Handy–Bessis bounds for the potential −0.5/r + r (two dimensions, ℓ = 1)

A particle in two dimensions has H = p² + V(r), with V = −0.5/r + r and ħ = 2m = 1. Its angular momentum is ℓ = 1. Bound the lowest level of this sector, E₀.

Bounds, including derived ones, are rounded outwards (lower ones down, upper ones up). Widths and widening factors come from the printed numbers.

The reduced radial function u obeys −u″ + Uu = Eu, with U = 0.75r⁻² − 0.5r⁻¹ + r, and vanishes at the origin like r^(3/2). The lowest state has no node, so μₜ = ∫rᵗ Gu dr, with G = r^(3/2), are the moments of a positive measure. For a test function Gh, (H − E)Gh = GR with
  R = −h″ − 3r⁻¹h′ + (r − 0.5r⁻¹ − E)h.
At E = E₀, ∫GRu dr = 0. Taking h = rᵗ gives
  μₜ₊₁ − Eμₜ − 0.5μₜ₋₁ − t(t + 2)μₜ₋₂ = 0
With μ₀ = 1, in terms of E and μ₁,
  μ₋₁ = −2E + 2μ₁
  μ₂ = 0.5 − 6E + 6μ₁ + Eμ₁
  μ₃ = 8 + 0.5E − 6E² + 0.5μ₁ + 6Eμ₁ + E²μ₁
  μ₄ = 0.25 + 5E + 0.5E² − 6E³ + 18μ₁ + Eμ₁ + 6E²μ₁ + E³μ₁
  μ₅ = 16 − 143.5E + 2E² + 0.5E³ − 6E⁴ + 144.25μ₁ + 45Eμ₁ + 1.5E²μ₁ + 6E³μ₁ + E⁴μ₁

Their Hankel matrix must be positive, also when weighted by r⁻¹. For instance,
  μ₂ − μ₁² = 0.5 − 6E + 6μ₁ + Eμ₁ − μ₁² ≥ 0
  μ₁μ₃ − μ₂² = −0.25 + 6E − 36E² + 2μ₁ + 71.5Eμ₁ + 6E²μ₁ − 35.5μ₁² − 6Eμ₁² ≥ 0
Where that fails, some h has R > 0, which the integral above forbids at E₀. At E = 2,
  h = r³ + 400r² − 3000r + 6300
  h′ = 3r² + 800r − 3000
  h″ = 6r + 800
  R = r⁴ + 398r³ − 3800.5r² + 12085r − 14300 + 5850r⁻¹
R is positive for r > 0, with minimum 230 at r ≈ 1.03. As h > 0 too, the local energy E + R/h exceeds E, and E₀ > 2 (Barta).
At E = 2.6,
  h = r⁷ + 2000r⁶ − 46000r⁵ + 416000r⁴ − 1800000r³ + 3300000r² + 290000r − 6380000
  h′ = 7r⁶ + 12000r⁵ − 230000r⁴ + 1664000r³ − 5400000r² + 6600000r + 290000
  h″ = 42r⁵ + 60000r⁴ − 920000r³ + 4992000r² − 10800000r + 6600000
  R = r⁸ + 1997.4r⁷ − 51200.5r⁶ + 534537r⁵ − 2954600r⁴ + 9382000r³ − 17374000r² + 18216000r − 9957000 + 2320000r⁻¹
R is positive for r > 0, with minimum 5100 at r ≈ 3.76. Here h changes sign at r ≈ 4.09. Kept only where h < 0, so that hR < 0, the test function is a trial state of energy below E, so E₀ < 2.6.
The table has the best bounds found as more moments are used, each with an exactly checked h. Diagonalization guides the search for E. The interval's width is relative to the first excitation energy in this sector, E₁ − E₀ ≈ 1.70.

moments up to | matrix size | E₀ | width | seconds
r² | 2 | none | — | 0.02
r⁴ | 3 | [2.14, 11.09] | 5.3 | 0.06
r⁶ | 4 | [2.43, 3.39] | 0.56 | 0.04
r⁸ | 5 | [2.522, 2.586] | 0.038 | 0.04
r¹⁰ | 6 | [2.529, 2.555] | 0.015 | 0.05
r¹² | 7 | [2.5475, 2.5497] | 0.0013 | 0.07
r¹⁴ | 8 | [2.54853, 2.5494] | 5.1×10⁻⁴ | 0.06
r¹⁶ | 9 | [2.548698, 2.548755] | 3.4×10⁻⁵ | 0.09
r²⁰ | 11 | [2.5487196, 2.54872103] | 8.4×10⁻⁷ | 0.1
r²⁴ | 13 | [2.54872052, 2.54872057] | 2.9×10⁻⁸ | 0.2

With moments up to r⁸: leaving out the matrix weighted by r⁻¹ widens the interval to [2.522, 2.71], by a factor of 2.9. Any positive factor may multiply both the measure and the test function, which changes the recursion. With moments up to r⁸, and factors scaled to the diagonalized state's size:

factor | E₀ | width
exp(−0.5r) | [2.530, 2.5519] | 0.013
exp(−r) | [2.5477, 2.557] | 0.0055
exp(−3r) | [2.5474, 2.562] | 0.0086

With the factor exp(−r),
  R = −h″ + (2 − 3r⁻¹)h′ + (r − 1 + 2.5r⁻¹ − E)h
  μₜ₊₁ − [1 + E]μₜ + 0.5(4t + 5)μₜ₋₁ − t(t + 2)μₜ₋₂ = 0
At E = 2.5,
  h = r⁵ + 200r⁴ − 1300r³ + 8000r + 9800
  h′ = 5r⁴ + 800r³ − 3900r² + 8000
  h″ = 20r³ + 2400r² − 7800r
  R = r⁶ + 196.5r⁵ − 1987.5r⁴ + 6615r³ − 7850r² + 1300r + 1700 + 500r⁻¹
R is positive for r > 0, with minimum 72 at r ≈ 1.41. Also h > 0, so E₀ > 2.5.
At E = 2.566,
  h = r⁵ − 15r⁴ + 67r³ − 31r² − 233r − 267
  h′ = 5r⁴ − 60r³ + 201r² − 62r − 233
  h″ = 20r³ − 180r² + 402r − 62
  R = r⁶ − 18.566r⁵ + 132.99r⁴ − 462.422r³ + 807.046r² − 642.622r + 151.622 + 31.5r⁻¹
R is positive for r > 0, with minimum 0.53 at r ≈ 1.01. Here h changes sign at r ≈ 5.80, so E₀ < 2.566.

moments up to | E₀ with this factor | width | seconds
r² | ≥ 2.16 | — | 0.02
r⁴ | [2.39, 2.68] | 0.17 | 0.03
r⁶ | [2.518, 2.562] | 0.026 | 0.03
r⁸ | [2.5477, 2.557] | 0.0055 | 0.04
r¹⁰ | [2.5480, 2.54895] | 5.6×10⁻⁴ | 0.04
r¹² | [2.548693, 2.548753] | 3.5×10⁻⁵ | 0.05
r¹⁴ | [2.5487195, 2.548731] | 6.8×10⁻⁶ | 0.07
r¹⁶ | [2.5487195, 2.54872082] | 7.8×10⁻⁷ | 0.08
r²⁰ | [2.54872053, 2.54872055] | 1.2×10⁻⁸ | 0.1

Perturbation theory about the Coulomb potential −3/r, whose lowest state is r^(3/2) exp(−r), multiplies that state by 1 + h₁ + h₂ + …, with
  h₁ = (10r − 3r²)/12
  h₂ = (85r² − 48r³ + 9r⁴)/288
Its partial sums, of the terms as rounded, compare with the best bounds on E₀ as follows.

order | energy term | sum | (sum − nearer bound)/(E₁ − E₀)
0 and 1 | 8/3 ≈ 2.667 | 2.667 | 0.070
2 | −5/18 ≈ −0.278 | 2.389 | −0.094
3 | 95/144 ≈ 0.660 | 3.049 | 0.29
4 | −18565/6912 ≈ −2.686 | 0.363 | −1.3
5 | ≈ 13.817 | 14.180 | 6.8
6 | ≈ −83.571 | −69.391 | −42

Let E* be the lowest level for ℓ = 2. With test functions r^(5/2) exp(−r) h,
  R = −h″ + (2 − 5r⁻¹)h′ + (r − 1 + 4.5r⁻¹ − E)h
  μₜ₊₁ − [1 + E]μₜ + 0.5(4t + 9)μₜ₋₁ − t(t + 4)μₜ₋₂ = 0
  μ₋₁ = (2 + 2E − 2μ₁)/9
  μ₂ = (−97 + 20E − 2μ₁ + 18Eμ₁)/18
  μ₃ = (119 − 77E + 20E² − 155μ₁ + 16Eμ₁ + 18E²μ₁)/18
At E = 3.52,
  h = r⁵ + 500r⁴ − 3700r³ + 2000r² + 22000r + 25000
  h′ = 5r⁴ + 2000r³ − 11100r² + 4000r + 22000
  h″ = 20r³ + 6000r² − 22200r + 4000
  R = r⁶ + 495.48r⁵ − 5945.5r⁴ + 24929r³ − 41890r² + 20260r + 6000 + 2500r⁻¹
R is positive for r > 0, with minimum 400 at r ≈ 1.93. Also h > 0, so E* > 3.52.
At E = 3.61,
  h = r⁵ − 16r⁴ + 80r³ − 75r² − 235r − 210
  h′ = 5r⁴ − 64r³ + 240r² − 150r − 235
  h″ = 20r³ − 192r² + 480r − 150
  R = r⁶ − 20.61r⁵ + 168.26r⁴ − 688.8r³ + 1462.75r² − 1444.15r + 340.6 + 230r⁻¹
R is positive for r > 0, with minimum 0.39 at r ≈ 1.59. Here h changes sign at r ≈ 6.00, so E* < 3.61.
Moments up to r²⁰ put E* in [3.59433726, 3.59433730], and E* − E₀ in [1.04561671, 1.04561677].